Bounds on the charge gap of a star with 5 arms in the Hubbard model

The six sites have one orbital each, and the five bonds are 1–2, 1–3, 1–4, 1–5 and 1–6. The Hamiltonian is H = −t Σ hᵢⱼ + U Σ nᵢ↑nᵢ↓, where hᵢⱼ = Σσ (c†ᵢσ cⱼσ + h.c.) hops along a bond. Here t = 1 and U = 4, so energies are in units of t.

E(N) is the lowest energy of this finite lattice model with N electrons and any spin. We bound Δ = E(7) + E(5) − 2E(6).

Bounds are rounded outwards (lower ones down, upper ones up). Differences and percentages come from the printed numbers.

The one-electron levels are ±2.236 and 0 (four times), so six free electrons leave an open shell, with four in the four orbitals at 0. The graph is bipartite, so particle–hole symmetry gives E(7) = E(5) + 4.

energy | N = 5 | N = 6 | N = 7 | second difference
free electrons | −4.472 | −4.472 | −4.472 | 0.000
least interaction energy | 0 | 0 | 4 | 4
best determinant found (upper bounds) | −2.899 | −2.178 | 1.101 | 2.558
Lanczos vector (upper bounds) | −3.152 | −2.354 | 0.848 | 2.404

The Lanczos vectors have spins 1/2, 2 and 1/2. To prove Δ > 0, lower bounds on E(5) and E(7) must add up to more than 2×(−2.354) = −4.708. For each N we minimize ⟨H⟩ over moments for which ⟨A†B⟩ is a positive semidefinite matrix and ⟨A†(Σnᵢ − N)⟩ = 0, averaging over the 120 permutations of the sites that preserve H, and verify the dual solution in interval arithmetic. For N = 5 and 7 every multiplet has a member with total Sᶻ = ½, so that is fixed too. At odd N, operators that lead to an impossible sector are set to annihilate the state. Rung 0 draws A and B from 1, cᵢσ, nᵢ, nᵢ↑nᵢ↓, cᵢ↑cᵢ↓ and the spins Sᵢ, and each later rung adds a family, all together with adjoints, spin-rotated images and i ↔ j.

rung | added | most moments | seconds | E(5) ≥ | E(6) ≥ | E(7) ≥ | Δ ≥ | Δ ≤
0 | – | 29 | 0.2 | −4.473 | −4.473 | −0.473 | −0.238 | 6.642
1 | nᵢ↓cᵢ↑ on the 6 sites | 39 | 0.2 | −3.465 | −2.899 | 0.535 | 1.778 | 3.494
2 | Sᶻᵢcⱼ↑ + S⁻ᵢcⱼ↓ on the 5 bonds | 54 | 0.2 | −3.217 | −2.516 | 0.783 | 2.274 | 2.728
3 | Sᶻᵢcₖ↑ + S⁻ᵢcₖ↓ on the 10 pairs i, k two bonds apart | 76 | 0.5 | −3.179 | −2.367 | 0.821 | 2.350 | 2.430
4 | nᵢcⱼ↑ on the 5 bonds | 93 | 0.4 | −3.166 | −2.362 | 0.834 | 2.376 | 2.420
5 | c†ⱼ↓cᵢ↑cᵢ↓ on the 5 bonds | 109 | 0.5 | −3.161 | −2.357 | 0.839 | 2.386 | 2.410
6 | c†ᵢσ cⱼσ′ and cᵢσ cⱼσ′ on the 5 bonds | 111 | 0.6 | −3.158 | −2.357 | 0.842 | 2.392 | 2.410

Rung 1 is the first to prove Δ > 0. By the last, six electrons are favoured over both 5 and 7 for every chemical potential between −2.354 + 3.158 = 0.804 and 0.842 + 2.354 = 3.196. Rung 3 shows that the determinants' 2.558 is too high. The last brackets on the three energies are 0.006, 0.003 and 0.006 wide, which makes that on Δ 0.018 wide, or 0.75% of the trial states' |Δ|.

Rung 6 gives these bounds when it is told less about the sector.

rung 6 with | E(5) ≥ | E(6) ≥ | E(7) ≥ | Δ ≥ | Δ ≤
no condition on Sᶻ | −3.187 | −2.357 | 0.813 | 2.334 | 2.410
only ⟨Σnᵢ⟩ = N | −3.187 | −2.357 | 0.813 | 2.334 | 2.410

These are some of the last rung's uncertified moments, with the symmetry-averaged trial states' in brackets.

moment | N = 5 | N = 6 | N = 7
⟨n₁⟩ | 0.768 (0.769) | 1.000 (1.000) | 1.232 (1.232)
⟨n₂⟩ | 0.846 (0.846) | 1.000 (1.000) | 1.154 (1.154)
Σ⟨nᵢ↑nᵢ↓⟩ | 0.157 (0.158) | 0.356 (0.356) | 1.157 (1.158)

Around other electron numbers, rung 6 gives:

N | E(N) ≥ | E(N) ≤ | Δ ≥ | trial Δ | Δ ≤
2 | −3.712 | −3.711 | – | – | –
3 | −3.530 | −3.529 | −0.030 | −0.025 | −0.023
4 | −3.376 | −3.372 | 0.056 | 0.063 | 0.071
5 | −3.158 | −3.152 | 0.571 | 0.578 | 0.590
6 | −2.357 | −2.354 | 2.392 | 2.404 | 2.410
7 | 0.842 | 0.848 | 0.571 | 0.578 | 0.590
8 | 4.624 | 4.628 | 0.056 | 0.063 | 0.071
9 | 8.470 | 8.471 | −0.030 | −0.025 | −0.023
10 | 12.288 | 12.289 | – | – | –